The low levels of Li₂He₂H₃¹²⁺ as an evenly spaced chain

Nuclei 1–7, of charges 2, 3, 1, 1, 1, 3, 2, are fixed on the z axis at 0, 0.5, 1, 1.5, 2, 2.5 and 3. An electron in ℝ³, at distances r₁, …, r₇ from them, has H = −½Δ − 2/r₁ − 3/r₂ − 1/r₃ − 1/r₄ − 1/r₅ − 3/r₆ − 2/r₇ in atomic units. Which levels lie below −6.48, and in what order?

Bounds are rounded outwards (lower ones down, upper ones up). Gaps come from the printed bounds.

The point group D∞h makes the sites within {1,7}, {2,6} and {3,5} equivalent. Sectors with axial angular momentum 0, 1, 2 are σ, π, δ, and g or u is the parity; πu and πg are 2-fold. The second level of σg is called 2σg. One s orbital on each of the 7 sites spans 4×σg and 3×σu, and the 21 p orbitals span 3×σg, 4×σu, 4×πu and 3×πg.

The table gives the distances Rᵢⱼ and, from their unrounded values, the potential of the other charges Zⱼ and ⟨H⟩ (rounded up) in each nucleus's own 1s orbital.
site | to 1 | to 2 | to 3 | to 4 | to 5 | to 6 | to 7 | Σ Zⱼ/Rᵢⱼ | 1s energy
1 | 0 | 0.5 | 1 | 1.5 | 2 | 2.5 | 3 | 10.0 | −10.3
2 | 0.5 | 0 | 0.5 | 1 | 1.5 | 2 | 2.5 | 9.97 | −13.7
3 | 1 | 0.5 | 0 | 0.5 | 1 | 1.5 | 2 | 14.0 | −8.96
4 | 1.5 | 1 | 0.5 | 0 | 0.5 | 1 | 1.5 | 12.7 | −9.00

By Birman–Schwinger, the levels below −(3.6)²/2 are as many as the eigenvalues above 3.6 of Σ ZᵢPᵢₙ/n, where Zᵢ is site i's charge and Pᵢₙ projects on its shell n of Sturmians (hydrogen orbitals with exponent 3.6) in the inner product of −½Δ + 6.48. Past shell N, replacing 1/n by 0 can only lower that count, and by 1/(N+1) only raise it. The larger count is finite once 13/(N+1) < 3.6, from N = 3 on. Interval arithmetic gives these numbers of levels in each sector, and of states in all:
N | σg | σu | πu | πg | others | states | time
2 | ≥1 | ≥1 | ≥0 | ≥0 | ≥0 | ≥2 | 30 ms
3 | 2–7 | 1–5 | 0–3 | 0–2 | 0–2 | 3–26 | 70 ms
4 | 2–4 | 1–4 | 1–2 | 0–1 | 0 | 5–14 | 0.1 s
6 | 2–3 | 2–3 | 1 | 0–1 | 0 | 6–10 | 0.1 s
8 | 3 | 2 | 1 | 1 | 0 | 9 | 0.2 s
Once angular momentum 3 has no level, the centrifugal term empties all higher ones. So exactly 9 states, not counting spin, lie below −6.48.

Moving the exponent from 3.6 until a count changes encloses each level E.
level | N=4 (0.3 s) | N=8 (0.4 s) | N=20 (4.5 s) | functions | last gap/(−E)
1σg | [−16.3, −11.6] | [−14.48, −13.63] | [−14.235, −14.192] | 740 | 0.3%
2σg | [−11.8, −8.6] | [−10.78, −10.25] | [−10.654, −10.635] | 740 | 0.2%
3σg | [−9.72, −5.20] | [−7.55, −6.57] | [−7.167, −7.105] | 740 | 0.9%
1σu | [−16.3, −11.1] | [−14.33, −13.34] | [−14.050, −14.001] | 730 | 0.3%
2σu | [−10.8, −5.6] | [−8.88, −7.95] | [−8.622, −8.589] | 730 | 0.4%
1πu | [−8.71, −6.56] | [−8.04, −7.90] | [−8.0057, −8.0034] | 670 | 0.03%
1πg | [−8.36, −4.82] | [−7.28, −6.96] | [−7.2047, −7.1992] | 660 | 0.08%
Of 17 pairs of levels in different sectors, these columns order 7, 14 and 17. N = 20 proves 1σg < 1σu < 2σg < 2σu < 1πu < 1πg < 3σg.

The first excitation, to 1σu, costs between 0.142 and 0.234.

With all lengths times 0.5, N = 20 gives 1σg in [−22.171, −22.158], 1σu in [−20.071, −20.048], 2σg in [−13.460, −13.441], 2σu in [−8.993, −8.977], 1πu in [−11.69716, −11.69627], 1πg in [−8.9638, −8.9613] and 3σg in [−9.375, −9.362]. So on the way 2σu crosses 1πu, 2σu crosses 3σg and 1πg crosses 3σg.